Glauber dynamics of the Ising antiferromagnet in a field on the honeycomb lattice with a site on every edge

Every site of the honeycomb lattice with a site on every edge (each corner site has 3 neighbours; each edge site has 2 neighbours) has a spin + or −. A configuration's weight has a factor 1/4 per bond with equal spins and 3 per +. At rate 1 each site is redrawn given the rest. Bound the generator's least nonzero decay rate Δ, for all large periodic systems whose sides are multiples of 6 cells.

All bounds and ranges are rounded outwards (lower limits down, upper ones up). The percentage width comes from the printed bounds.

Dobrushin's bound. A one-site difference between two coupled copies heals at rate 1. It spreads to a neighbour no faster than its influence, the total variation by which it changes that neighbour's law. So Δ ≥ 1 − Σ influence. Throughout, outside neighbours are treated as independent, even if shared or adjacent, which only adds cases. A site's law, as one neighbour (the partner) changes, with one row for each value of its odds:
other neighbours | odds +:− without the partner | P(+) if the partner is +, − | influence
corner site:
++ | 3:16 | 3/67, 3/7 | 180/469
+− | 3:1 | 3/7, 12/13 | 45/91
−− | 48:1 | 12/13, 192/193 | 180/2509
edge site:
+ | 3:4 | 3/19, 3/4 | 45/76
− | 12:1 | 3/4, 48/49 | 45/196
Here weighting corner and edge sites 4:3 multiplies each term by the neighbour's weight over the site's, and 1 − max((9/4)·45/76, (8/3)·45/91) is about −0.33, so it fails.

Pairs. Minus the generator is a sum H of projectors hₓ = 1 − (conditional average over site x), which commute unless adjacent, so H² ≥ H + Σ{h,h′} over bonds. Also {h,h′} ≥ −c(th + h′/t) for any t > 0, with c the two sites' maximal correlation given the rest. The largest distinct values:
their odds without each other | joint weights | c²
3:16, 3:4 | [[9,48], [192,64]] | 8640²/(57·256·201·112) = 0.2272
3:16, 12:1 | [[9,3], [192,4]] | 540²/(12·196·201·7) = 0.08812
3:1, 3:4 | [[9,48], [12,4]] | 540²/(57·16·21·52) = 0.2928
3:1, 12:1 | [[36,12], [48,1]] | 540²/(48·49·84·13) = 0.1135
48:1, 3:4 | [[36,192], [3,1]] | 540²/(228·4·39·193) = 0.04248
48:1, 12:1 | [[576,192], [48,1]] | 8640²/(768·49·624·193) = 0.01647
So c ≤ 0.5412. Then weighting corner and edge sites 5:4 multiplies each term by the neighbour's weight over the site's, and 1 − max((12/5)·0.5412, (5/2)·0.5412) is about −0.35, so it fails.

Clusters. A semidefinite program shares the products in H² among the bonds and the connected sets of k sites, so that each set's Σb{h,h′} + Σah is ≥ 0 for every boundary. Then Δ ≥ 1 − Σa, summed over the sets that contain a site.
k | shapes | boundary cases | Δ ≥ (each a constant) | Δ ≥ (each a depends on the neighbours) | unknowns in the latter | seconds
2 | 1 | 6 | fails (≈ −0.33) | fails (≈ −0.098) | 10 | 0.01
3 | 2 | 18 | fails (≈ −0.17) | fails (≈ −0.015) | 33 | 0.04
4 | 2 | 22 | fails (≈ −0.052) | 0.0102 | 48 | 0.1
5 | 3 | 37 | fails (≈ −0.019) | 0.0288 | 80 | 1
Without the positive products of non-neighbours, k = 5 gives none.

Upper bound. Δ ≤ ⟨H²⟩/⟨H⟩ for any test function. Take Σεₓuₓ, with u = 1, −1 on +, − and ε alternating in sign, of size 4:3 on corner and edge sites. With dₓ = hₓuₓ, the ratio is 1 + 2Σ_bonds Re(ε*ε′)⟨dd′⟩/Σ_sites |ε|²⟨d²⟩. Each average lies between its extremes over all boundary conditions of a surrounding patch:
patch | ⟨d²⟩ corner | ⟨d²⟩ edge | ⟨dd′⟩ | Δ ≤
5 sites (0.01 s) | 0.233 to 0.454 | 0.182 to 0.664 | 0.072 to 0.26 | 0.681
10 sites (0.02 s) | 0.29 to 0.436 | 0.232 to 0.544 | 0.091 to 0.197 | 0.543
14 sites (0.04 s) | 0.314 to 0.398 | 0.249 to 0.533 | 0.097 to 0.192 | 0.486
20 sites (0.7 s) | 0.326 to 0.393 | 0.266 to 0.491 | 0.103 to 0.168 | 0.426
Per cell, the last is 1 + (−144·0.103)/(32·0.393 + 27·0.491). So 0.0288 ≤ Δ ≤ 0.426, a width of 93% of the upper bound.